Branching on symmetry in a 2-RDM bound: 8 electrons in 7 orbitals of maleimide with its N–H10 bond stretched to 2.15 Å

Maleimide (C₄H₃NO₂, SMILES O=C1C=CC(=O)N1, with its heavy atoms numbered from the left), with its N–H10 bond stretched from 1.01 to 2.15 Å. Bond lengths in Å: O1–C2, C5–O6 1.20. We keep 8 electrons in 7 localized RHF/6-31G orbitals, and freeze the other 42. Filled in the mean field: 1 = σ(N–H10), 2 = π(O1–C2), 3 = π(C5–O6), 4 = p(N). Empty: 5 = π*(O1–C2), 6 = π*(C5–O6), 7 = σ*(N–H10).

H = Σ h_pq E_pq + ½ Σ (pq|rs)(E_pq E_rs − δ_qr E_ps), where E_pq = a_p†a_q + b_p†b_q, and a and b annihilate up and down electrons. Our bounds are for this finite model, defined by these rounded integrals, with h_pq = h_qp, (pq|rs) = (qp|rs) = (rs|pq) and all others zero. Repulsion integrals under 8 were replaced by their mean field. All energies are in millihartree.
h11 = −3035, h22 = −2341, h33 = −2341, h44 = −2993, h55 = −2125, h66 = −2125, h77 = −2242, h17 = −515, h23 = 34, h24 = −68, h25 = 95, h26 = 10, h34 = −68, h35 = −10, h36 = −95, h45 = −190, h46 = 190, h56 = 26
(11|11) = 577, (11|22) = 219, (11|33) = 219, (11|44) = 484, (11|55) = 274, (11|66) = 274, (11|77) = 461, (22|22) = 587, (22|33) = 141, (22|44) = 255, (22|55) = 499, (22|66) = 169, (22|77) = 187, (33|33) = 587, (33|44) = 255, (33|55) = 169, (33|66) = 499, (33|77) = 187, (44|44) = 582, (44|55) = 338, (44|66) = 338, (44|77) = 351, (55|55) = 533, (55|66) = 210, (55|77) = 222, (66|66) = 533, (66|77) = 222, (77|77) = 524
(14|14) = 59, (17|17) = 150, (24|24) = 8, (25|25) = 144, (34|34) = 8, (36|36) = 144, (45|45) = 48, (46|46) = 48, (47|47) = 13
(11|17) = 127, (11|25) = −30, (11|36) = 30, (11|45) = 79, (11|46) = −79, (11|56) = −30, (22|17) = 30, (22|25) = 103, (22|26) = 29, (22|35) = 25, (22|36) = 22, (22|45) = −58, (22|46) = −26, (22|56) = 14, (33|17) = 30, (33|25) = −22, (33|26) = −25, (33|35) = −29, (33|36) = −103, (33|45) = 26, (33|46) = 58, (33|56) = 14, (44|17) = 145, (44|23) = −8, (44|25) = −51, (44|36) = 51, (44|45) = 87, (44|46) = −87, (44|56) = −34, (55|17) = 56, (55|24) = 16, (55|25) = −15, (55|26) = 17, (55|35) = 25, (55|36) = 29, (55|45) = −49, (55|46) = −39, (66|17) = 56, (66|25) = −29, (66|26) = −25, (66|34) = 16, (66|35) = −17, (66|36) = 15, (66|45) = 39, (66|46) = 49, (77|17) = −22, (77|25) = −19, (77|36) = 19, (77|45) = 48, (77|46) = −48, (77|56) = −18
(14|15) = 20, (14|16) = −20, (14|47) = 23, (14|57) = 10, (14|67) = −10, (15|47) = 8, (16|47) = −8, (17|25) = −13, (17|36) = 13, (17|45) = 36, (17|46) = −36, (17|56) = −14, (23|25) = 11, (23|36) = −11, (24|25) = −29, (24|45) = −9, (25|26) = 14, (25|56) = 11, (34|36) = 29, (34|46) = 9, (35|36) = 14, (36|56) = −11, (45|46) = −21, (45|56) = −12, (46|56) = 12

We want a narrow window on the energy E of the lowest singlet. Does symmetry help more than further positivity conditions? The variational 2-RDM (two-electron reduced density matrix) lower bound, or bootstrap, is a semidefinite program. Its unknowns are the one- and two-body moments (expectation values), and it minimizes ⟨H⟩ under conditions that the true state meets. The moments that it finds, the minimizer, need not be those of any state. They can be taken real, and averaged over spin rotations and the changes of orbitals' signs that leave H unchanged. We start with the sum rules ⟨N⟩ = 8, ⟨E_pq N⟩ = 8⟨E_pq⟩ and ⟨S²⟩ = 0, and with ⟨O†O⟩ ≥ 0 for every O that removes two electrons (the P condition), adds two (Q) or moves one (G). Our plan from the start is to branch on a symmetry. In the first step we compare that with some cheap conditions, and then we set a target for the gap. At each later step we try further conditions, going on to larger ones, up to a limit, if none gains much. We shortlist them by their results, and from that list keep the cheapest that meets the target, or else the cheapest that gains at least half as much as the best.

For orbital 1, say, α1 = a1†a1, β1 = b1†b1, α1′ = 1 − α1, n1 = E11, m1 = 2 − n1, S1 is its spin, and z1, s1 and d1 project on zero, single and double occupation. A configuration lists the number of electrons in each orbital. The upper bound comes from a trial state, here the lowest singlet eigenvector, at −13032.764. Its main configurations, with their weights rounded down, are 2222000 89.4%, 0222002 3.1%, 2022200 2.2%, 2202020 2.2%, 1222001 0.72%, 1221101 0.28%. Numbers are computed in floating point unless they are called proved. Proved bounds are rounded outwards. Unproved energies and gains can be off by 1 in their last digit, as we round them so that they add up. Working uses the printed numbers, an expectation value given without working uses the unrounded moments, and a 0 may be a small number rounded.

Step 1. P, Q and G give −13044.079, which leaves a gap of 11.315. We show a few of the moments, rounded, in units of 10⁻⁴. We mostly pick ones that differ a lot from the trial state's, or that a test below depends on.
moment | meaning | trial state | minimizer
d7 | σ*(N–H10) doubly occupied | 346 | 343
m4 | holes in p(N) | 121 | 611
n7 | electrons in σ*(N–H10) | 850 | 1608
m1n7 | holes in σ(N–H10) times electrons in σ*(N–H10) | 1538 | 1648
m2n7 | holes in π(O1–C2) times electrons in σ*(N–H10) | 64 | 1097
E54 | an electron from p(N) to π*(O1–C2) | 168 | −123
E64 | an electron from p(N) to π*(C5–O6) | −168 | 123
Against the trial state, the minimizer changes the terms of H that move no electrons by +19.19. Among the others, it saves most on moving an electron from p(N) to π*(O1–C2) (−3.95), then an electron from p(N) to π*(C5–O6) (−3.95), then a pair from p(N) to π*(O1–C2) (−3.40).
With K = n5 + n6 + n7 electrons excited, ⟨K(K − 1)⟩/⟨K⟩ would be 1 for double excitations alone. It is 1.08 in the trial state and 2.53 in the minimizer, whose excitations come in larger bunches.

To find the numbered tests, we scan thousands of simple inequalities at the minimizer, and pick a few that it breaks, favouring short ones with a large estimated gain.

(1) X = n7 − m1, the electrons in σ(N–H10) and σ*(N–H10) less 2, takes integer values, so X² ≥ X.
⟨X⟩ = ⟨n7 − m1⟩ = 1608 − 877 = 731
⟨X²⟩ = ⟨m1 + n7 + 2 z1 + 2 d7 − 2 m1n7⟩ = 877 + 1608 + 2(348) + 2(343) − 2(1648) = 571
⟨½X(X − 1)⟩ = ½(571) − ½(731) = −80, which is impossible. The trial state gives 1.

Erdahl's T1 condition is ⟨O†O + OO†⟩ ≥ 0 for any sum O of products of three annihilators. The three-body terms cancel. T2 is like T1, but for products of a creator followed by two annihilators. T2′ extends T2 by letting each of its two squares add its own single annihilators, on any of the same orbitals, to O. Braces limit O to some orbitals. Three sets in braces give the orbitals for each of O's three factors. We can ask that a few orbitals have a positive reduced density matrix, with only the electron numbers and spins that the other orbitals can complete. Its higher moments are new unknowns, shared with any other condition on those orbitals.
A condition's cost is its number of Lagrange multipliers: one for an equation or inequality, and r(r + 1)/2 for each spin block with r rows, which makes 3724 for P, Q and G. Its least eigenvalue is that of its matrix at the current minimizer, in the moments' units, with a row for each distinct product of operators. Its gain is the rise in the bound when we add it and solve again. A density matrix has a row for each allowed state. Higher moments are chosen to make the least eigenvalue as large as possible, even where kept conditions share them.
To search for good orbitals for a type of condition, we estimate the gains of many choices, solve with up to three of the most promising, and list the best. Other candidates may just take the orbitals of a numbered test. In all we solve with 11 conditions, and list 5.
condition | cost | least eigenvalue | gain
(1) alone | 1 | – | 0.427
T2′ on {2,7} | 81 | −48 | 0.128
density matrix of {3,4,6} | 105 | −14 | 2.536
T2 on {2,5}†{1,7}{2,5} | 172 | −68 | 1.129
T1 on {3,4,5,6} | 220 | −126 | 2.290

Now consider symmetry. Every term of H changes the number of electrons in {1,7} by an even amount, so an eigenstate can be taken to have a definite parity there, which is that of the number of singly occupied orbitals.
{1,7} is even in the trial state, which requires s1 − s7 = 0. The minimizer has ⟨s1 − s7⟩ = 182 − 923 = −741, which shows that it mixes in the other parity.

We can add the density matrix of such a set with both parities, or branch: solve once with only its even states and once with only its odd ones, and take the lower of the two bounds.
orbitals | both parities | even | odd | gain
{1,7} | −13043.633 | −13039.428 | −12989.912 | 4.651
As planned, we branch on {1,7}, which gains more than the best of the conditions above, though we put a low cap on their cost. The density matrix with both parities already gives 0.446 of that gain. Adding all of T1 instead would gain 7.595 at a cost of 6958. The odd branch is already above the trial state, so only the even one needs more work, and its gap is 6.664. We set a target of 1. From now on, a density matrix keeps only the states that can occur in that branch.

Step 2.
moment | meaning | trial state | minimizer
m2n7 | holes in π(O1–C2) times electrons in σ*(N–H10) | 64 | 819
m3n7 | holes in π(C5–O6) times electrons in σ*(N–H10) | 64 | 819
m4n5 | holes in p(N) times electrons in π*(O1–C2) | 91 | 448
S4·S7 | spin correlation of p(N) and σ*(N–H10) | 14 | 46
E54² | a pair from p(N) to π*(O1–C2) | −601 | −1105
⟨K(K − 1)⟩/⟨K⟩ is 2.56, against 1.08 in the trial state.

(2) The spin of σ*(N–H10) can couple to p(N) only while that holds one electron, and S4·S7 is −¾ in a singlet and ¼ in a triplet. So S4·S7 ≤ ¼ s4.
⟨¼ s4 − S4·S7⟩ = ¼(73) − 46 = −27.75, which is impossible. The trial state gives 2.5.

(3) An odd number of electrons in p(N), π*(O1–C2) and π*(C5–O6) leaves a net spin. With Y = m4 − n5 − n6 + 1 and T = S4 + S5 + S6, Y + 2Tz is odd, so its square is at least 1, and averaging over rotations gives 3Y² + 4T² ≥ 3.
⟨Y²⟩ = ⟨1 + 3 m4 − n5 − n6 + 2 z4 + 2 d5 + 2 d6 − 2 m4n5 − 2 m4n6 + 2 n5n6⟩ = 10000 + 3(253) − 656 − 656 + 2(90) + 2(292) + 2(292) − 2(448) − 2(448) + 2(259) = 9521
⟨T²⟩ = ⟨¾ s4 + ¾ s5 + ¾ s6 + 2 S4·S5 + 2 S4·S6 + 2 S5·S6⟩ = ¾(73) + ¾(73) + ¾(73) + 2(−23) + 2(−23) + 2(−5) ≈ 62
⟨3Y² + 4T² − 3⟩ = 3(9521) + 4(62) − 30000 = −1189, which is impossible. The trial state gives 254. Mixing in 1189/1443 ≈ 82% of the trial state would repair it, so alone it can close at most that much of the gap.

Doublet or quartet limits O to that spin.
We solve with 17 conditions, and list 9.
condition | cost | least eigenvalue | gain
(2) alone | 1 | – | 0.219
(3) alone | 1 | – | 0.073
(2) for every choice of orbitals | 42 | – | 0.219
T2 on {2,4,6}†{3}{4,6} | 99 | −36 | 0.449
density matrix of {3,4,6} | 105 | −8.6 | 1.294
density matrix of {4,5,6} | 105 | −4.5 | 0.460
quartet T2 on {2,4,5,6} | 300 | −88 | 1.049
T2′ on {4,5,6}†{2,5}{2,4,5} | 573 | −94 | 0.881
T1 on {3,4}{2,3,5,6}{2,4,5,6} | 573 | −106 | 2.289
We keep the density matrix of {3,4,6}, and the gap falls to 5.370.

Step 3.
moment | meaning | trial state | minimizer
d7 | σ*(N–H10) doubly occupied | 346 | 414
z4 | p(N) empty | 27 | 69
m2n7 | holes in π(O1–C2) times electrons in σ*(N–H10) | 64 | 929
m3n7 | holes in π(C5–O6) times electrons in σ*(N–H10) | 64 | 930
E54² | a pair from p(N) to π*(O1–C2) | −601 | −1046
⟨K(K − 1)⟩/⟨K⟩ is 2.75, against 1.08 in the trial state.

(4) W = S1·S4 − 2 S4·S7 vanishes unless p(N) has an unpaired electron. If only orbital 1 has one too, W ≥ −¾, and if only 7 has, W ≥ −½. If both have, W is −¼ in the quartet and ¼ ± ½√7 in the doublets. So, rounding down, W ≥ −(9/8) s4.
⟨(9/8) s4 + S1·S4 − 2 S4·S7⟩ = (9/8)(74) + (−45) − 2(43) ≈ −48, which is impossible. The trial state gives 22.8. So alone it can close at most 48/70.8 ≈ 68% of the gap.

(5) This tests the spins and occupations of σ(N–H10), p(N) and σ*(N–H10) with the T2 operators u = b7†a1a7, v = b4†a1a4 and w = b6†a1a6, writing (u,v) for ⟨u†v + vu†⟩.
(u,u) = ⟨α1α7β7′ + α1′α7′β7⟩ = ⟨½ n7 − d7 + ⅔ S1·S7⟩ = ½(984) − 414 + ⅔(−107) ≈ 6.7
(v,v) = ⟨α1α4β4′ + α1′α4′β4⟩ = ⟨½ m4 − z4 + ⅔ S1·S4⟩ = ½(212) − 69 + ⅔(−45) = 7
(w,w) = ⟨α1α6β6′ + α1′α6′β6⟩ = ⟨½ n6 − d6 + ⅔ S1·S6⟩ = ½(650) − 285 + ⅔(24) = 56
(u,v) = ⟨−a4†b7†b4a7⟩ = ⟨⅔ S4·S7⟩ = ⅔(43) ≈ 28.7
(u,w) = ⟨−a6†b7†b6a7⟩ = ⟨⅔ S6·S7⟩ = ⅔(−31) ≈ −20.7
(v,w) = ⟨−a4†b6†b4a6⟩ = ⟨⅔ S4·S6⟩ = ⅔(−24) = −16
For O = 8u − 6v + w, (O,O) = 64(6.7) + 36(7) + 56 − 96(28.7) + 16(−20.7) − 12(−16) ≈ −2158, which is impossible. The trial state gives 213.

We solve with 26 conditions, and list 12. From a long list like this one we also drop some at random, but never the best of all.
condition | cost | least eigenvalue | gain
(4) alone | 1 | – | 0.101
(5) alone | 1 | – | 0.171
density matrix of {1,4,7} | 37 | −6.1 | 0.210
density matrix of {2,4,5} | 105 | −5.7 | 1.088
T2 on {4,6,7}†{1}{4,6,7} | 216 | −22 | 0.180
quartet T2 on {2,4,5,6} | 300 | −43 | 0.971
density matrices of {1,4,7}, {2,4,5}, {2,4,7} and {3,6,7} | 352 | −14 | 1.541
quartet T2 on {1,2,5,6,7}†{1,5,6}{4,5,6} | 465 | −51 | 0.498
T1 on {3,4}{2,3,5,6}{2,4,5,6} | 573 | −41 | 1.153
T2 on {1,4,7}†{1}{3,4,5,6,7} | 585 | −81 | 0.407
T2′ on {2,4,5} | 606 | −86 | 0.796
T1 on {2,3,4,5,6} | 875 | −50 | 2.054
We keep the density matrix of {2,4,5}, and the gap falls to 4.282.

Step 4.
moment | meaning | trial state | minimizer
z1 | σ(N–H10) empty | 345 | 367
m2n7 | holes in π(O1–C2) times electrons in σ*(N–H10) | 64 | 949
m3n7 | holes in π(C5–O6) times electrons in σ*(N–H10) | 64 | 949
E71² | a pair from σ(N–H10) to σ*(N–H10) | −3602 | −3687
E61E15 | electrons from σ(N–H10) to π*(C5–O6) and from π*(O1–C2) to σ(N–H10) | 1 | 315
Against the trial state, the minimizer changes the terms of H that move no electrons by +3.85. Among the others, it saves most on moving a pair from σ(N–H10) to σ*(N–H10) (−1.28), then a pair from p(N) to π*(O1–C2) (−1.21), then a pair from p(N) to π*(C5–O6) (−1.21).
⟨K(K − 1)⟩/⟨K⟩ is 2.82, against 1.08 in the trial state.

(6) This tests the amplitude for moving an electron from π*(O1–C2) to π*(C5–O6) with the T2 operators u = b1†a1a7, v = b4†a4a7 and w = b5†a6a7.
(u,u) = ⟨α1β1′α7 + α1′β1α7′⟩ = ⟨½ m1 − z1 + ⅔ S1·S7⟩ = ½(881) − 367 + ⅔(−104) ≈ 4.2
(v,v) = ⟨α4β4′α7 + α4′β4α7′⟩ = ⟨½ m4 − z4 + ⅔ S4·S7⟩ = ½(167) − 52 + ⅔(35) ≈ 55
(w,w) = ⟨β5′α6α7 + β5α6′α7′⟩ = ⟨½ n5 − ¼ n5n6 − ¼ n5n7 + ¼ n6n7 + ⅓ S5·S6 + ⅓ S5·S7 + ⅓ S6·S7⟩ = ½(635) − ¼(240) − ¼(965) + ¼(965) + ⅓(1) + ⅓(−21) + ⅓(−21) ≈ 244
(u,v) = ⟨−a1†b4†b1a4⟩ = ⟨⅔ S1·S4⟩ = ⅔(−36) = −24
(u,w) = ⟨−a6†b1†b5a1⟩ = ⟨⅙ E65m1 − ⅓ E61E15⟩ = ⅙(357) − ⅓(315) = −45.5
(v,w) = ⟨−a6†b4†b5a4⟩ = ⟨⅙ E65m4 − ⅓ E64E45⟩ = ⅙(−115) − ⅓(−99) ≈ 13.8
For O = 8u + 3v + w, (O,O) = 64(4.2) + 9(55) + 244 + 48(−24) + 16(−45.5) + 6(13.8) ≈ −789, which is impossible. The trial state gives 314. So alone it can close at most 789/1103 ≈ 72% of the gap.

A triangle inequality says that the probabilities of an occupation pattern on three spin orbitals and of its opposite have a nonnegative sum.
We solve with 19 conditions, and list 11.
condition | cost | least eigenvalue | gain
(6) alone | 1 | – | 0.152
density matrices of {1,4,7}, {1,5,6} and {1,5,7} | 179 | −37 | 0.539
T2 on {1,4,5}†{7}{1,4,6} | 216 | −19 | 0.230
quartet T2 on {2,4,5,6} | 300 | −34 | 0.391
quartet T2 on {1,5,6,7} | 300 | −247 | 0.295
all triangle inequalities | 728 | 3.1 | 0.000
density matrix of {2,4,5,6} | 902 | −1.2 | 0.945
T2′ on {1,4,7}†{1}{3,4,5,6,7} | 1023 | −91 | 0.486
density matrices of {1,5,6,7} and {2,4,5,6} | 1170 | −21 | 1.865
T1 on {1,2,3,4,5,6} | 2695 | −172 | 1.268
quartet T2 on {1,3,5,6,7}†{1,3,5,6,7}{2,3,5,6,7} | 2850 | −263 | 0.737
We keep the density matrix of {2,4,5,6}, and the gap falls to 3.337.

Step 5.
moment | meaning | trial state | minimizer
m2n7 | holes in π(O1–C2) times electrons in σ*(N–H10) | 64 | 917
m3n5 | holes in π(C5–O6) times electrons in π*(O1–C2) | 46 | 165
n5n7 | electrons in π*(O1–C2) times electrons in σ*(N–H10) | 99 | 936
n6n7 | electrons in π*(C5–O6) times electrons in σ*(N–H10) | 99 | 836
E71² | a pair from σ(N–H10) to σ*(N–H10) | −3602 | −3679
⟨K(K − 1)⟩/⟨K⟩ is 2.55, against 1.08 in the trial state.

(7) An odd number of electrons in π(C5–O6), π*(O1–C2) and π*(C5–O6) leaves a net spin. With Y = m3 − n5 − n6 + 1 and T = S3 + S5 + S6, Y + 2Tz is odd, so 3Y² + 4T² ≥ 3.
⟨Y²⟩ = ⟨1 + 3 m3 − n5 − n6 + 2 z3 + 2 d5 + 2 d6 − 2 m3n5 − 2 m3n6 + 2 n5n6⟩ = 10000 + 3(591) − 645 − 632 + 2(269) + 2(277) + 2(279) − 2(165) − 2(1111) + 2(84) = 9762
⟨T²⟩ = ⟨¾ s3 + ¾ s5 + ¾ s6 + 2 S3·S5 + 2 S3·S6 + 2 S5·S6⟩ = ¾(53) + ¾(91) + ¾(74) + 2(1) + 2(−27) + 2(−17) = 77.5
⟨3Y² + 4T² − 3⟩ = 3(9762) + 4(77.5) − 30000 = −404, which is impossible. The trial state gives 25.8.

(8) This tests the amplitude for moving an electron from π*(O1–C2) to π*(C5–O6) with the T2 operators u = a6†a1a7 and v = b5†b1a7.
(u,u) = ⟨α1α6′α7 + α1′α6α7′⟩ = ⟨½ n7 + ¼ m1n6 − ¼ m1n7 − ¼ n6n7 − ⅓ S1·S6 + ⅓ S1·S7 − ⅓ S6·S7⟩ = ½(915) + ¼(790) − ¼(1601) − ¼(836) − ⅓(12) + ⅓(−103) − ⅓(−2) ≈ 8.1
(v,v) = ⟨β1β5′α7 + β1′β5α7′⟩ = ⟨½ n7 + ¼ m1n5 − ¼ m1n7 − ¼ n5n7 − ⅓ S1·S5 − ⅓ S1·S7 + ⅓ S5·S7⟩ = ½(915) + ¼(830) − ¼(1601) − ¼(936) − ⅓(19) − ⅓(−103) + ⅓(−25) ≈ 50
(u,v) = ⟨a6†b1†b5a1⟩ = ⟨−⅙ E65m1 + ⅓ E61E15⟩ = −⅙(181) + ⅓(259) ≈ 56
For O = 2u − v, (O,O) = 4(8.1) + 50 − 4(56) ≈ −142, which is impossible. The trial state gives 74. So alone it can close at most 142/216 ≈ 66% of the gap.

We solve with 19 conditions, and list 11.
condition | cost | least eigenvalue | gain
(7) alone | 1 | – | 0.045
(8) alone | 1 | – | 0.131
T2 on {5,6}†{1}{7} | 13 | −57 | 0.180
T1 on {1,7}{1,3,7}{2,5,6,7} | 490 | −157 | 0.453
T2 on {1,6,7}†{1,5,7}{1,6,7} | 1074 | −191 | 0.484
density matrices of {1,4,5,6} and {1,5,6,7} | 1139 | −19 | 1.160
density matrices of {1,5,6,7} and {2,4,5,6} | 1170 | −19 | 0.920
quartet T2 on {1,4,5,6,7} | 1275 | −156 | 0.771
quartet T2 on {1,3,4,5,6,7} | 4095 | −163 | 1.279
T2′ on {1,5,6,7}†{1,7}{1,2,3,5,6} | 4582 | −210 | 0.754
all of T1 | 6958 | −186 | 1.393
We keep the density matrices of {1,4,5,6} and {1,5,6,7}, and the gap falls to 2.177.

Step 6.
moment | meaning | trial state | minimizer
m2m3 | holes in π(O1–C2) times holes in π(C5–O6) | 26 | 119
m2n7 | holes in π(O1–C2) times electrons in σ*(N–H10) | 64 | 216
m3n6 | holes in π(C5–O6) times electrons in π*(C5–O6) | 1044 | 1101
n5n7 | electrons in π*(O1–C2) times electrons in σ*(N–H10) | 99 | 236
E71E54 | electrons from σ(N–H10) to σ*(N–H10) and from p(N) to π*(O1–C2) | −949 | −1066
⟨K(K − 1)⟩/⟨K⟩ is 1.33, against 1.08 in the trial state.

(9) This tests the amplitude for moving a pair from π(O1–C2) to π*(O1–C2) with the T2′ operators u = a2†a3a6, v = a2†a3a5, w = α2′a6 and x = b5†b2a3.
(u,u) = ⟨α2′α3α6 + α2α3′α6′⟩ = ⟨½ m3 − ¼ m2m3 + ¼ m2n6 − ¼ m3n6 − ⅓ S2·S3 − ⅓ S2·S6 + ⅓ S3·S6⟩ = −2, which is already impossible
(v,v) = ⟨α2′α3α5 + α2α3′α5′⟩ = ⟨½ m3 − ¼ m2m3 + ¼ m2n5 − ¼ m3n5 − ⅓ S2·S3 − ⅓ S2·S5 + ⅓ S3·S5⟩ = 511
(w,w) = ⟨α2′α6 + α2′α6′⟩ = ⟨½ m2⟩ = 287
(x,x) = ⟨β2α3β5′ + β2′α3′β5⟩ = ⟨1 − ½ m2 − ½ m3 − ½ n5 + ¼ m2m3 + ¼ m2n5 + ¼ m3n5 − ⅓ S2·S3 − ⅓ S2·S5 + ⅓ S3·S5⟩ = 9441
(u,v) = ⟨a6†a5α2′ − a6†a5α3′⟩ = ⟨⅙ E65m2 − ⅙ E65m3 + ⅙ E62E25 − ⅙ E63E35⟩ = −7
(u,w) = ⟨a3†a2 − a3†a2α6⟩ = ⟨½ E32 − ⅙ E32n6 + ⅙ E62E36⟩ = −25
(u,x) = ⟨−a6†b5†b2a2⟩ = ⟨−½ E52E62⟩ = 198
(v,w) = ⟨−a2†a6†a5a3⟩ = ⟨−⅙ E23E65 + ⅙ E63E25⟩ = −1
(v,x) = ⟨−a5†b5†b2a2⟩ = ⟨−½ E52²⟩ = 1562
(w,x) = 0
For O = 20u + 3v + 2w − x, (O,O) = 400(−2) + 9(511) + 4(287) + 9441 + 120(−7) + 80(−25) − 40(198) + 12(−1) − 6(1562) − 4(0) = −5756, which is impossible. The trial state gives 1631.

We solve with 10 conditions, and list 9.
condition | cost | least eigenvalue | gain
density matrices of {1,4,7}, {2,3,5}, {2,3,6} and {3,5,6} | 352 | −1.8 | 0.398
T2′ on {2,5}†{2,3}{3,5,6} | 520 | −18 | 0.116
T1 on {2,3,4}{2,3,5,6}{2,4,5,6} | 796 | −29 | 0.443
density matrix of {2,3,5,6} | 902 | −0.85 | 0.524
T2′ on {2,3,5,6}†{2,3,6}{2,3,5,6} | 2646 | −38 | 0.305
quartet T2 on {2,3,4,5,6}†{1,3,4,5,6,7}{2,3,4,5,6,7} | 5565 | −27 | 0.711
all of T1 | 6958 | −34 | 0.789
T2′ on {2,3,4,5,6}†{2,3,5,6}{2,3,4,5,6} | 9790 | −46 | 0.706
T2′ on {1,2,3,4,5,6}†{3,4,5,6}{2,3,5,6,7} | 23670 | −47 | 0.894
We keep the density matrix of {2,3,5,6}, and the gap falls to 1.653.

We stop here, at our limit of six steps.

The bound falls short of the target. Without branching, the same additions and the density matrix of {1,7} with both parities would leave 2.421. For comparison, the even branch would leave 2.614 with all of T1 at a cost of 6958, or 0.214 with all of T2′ at a cost of 74781.

For the conditions that we kept, the Lagrange multipliers write H as a constant plus terms with nonnegative expectation values (a sum-of-squares certificate, too long to print). Rounding them and the trial state, checking in exact arithmetic and rounding the result outwards proves that the odd branch is at least −12989.913, and that −13034.417 ≤ E ≤ −13032.763.
Evaluating the certificate in the trial state shows where the remaining gap is, rounded so as to add up: 0.003 in P, 0.126 in Q, 1.022 in G, 0.129 in the density matrix of {3,4,6}, 0.105 in the density matrix of {2,4,5,6}, 0.188 in the density matrices of {1,4,5,6} and {1,5,6,7} and 0.080 in the density matrix of {2,3,5,6}. The other conditions have under 0.001 each.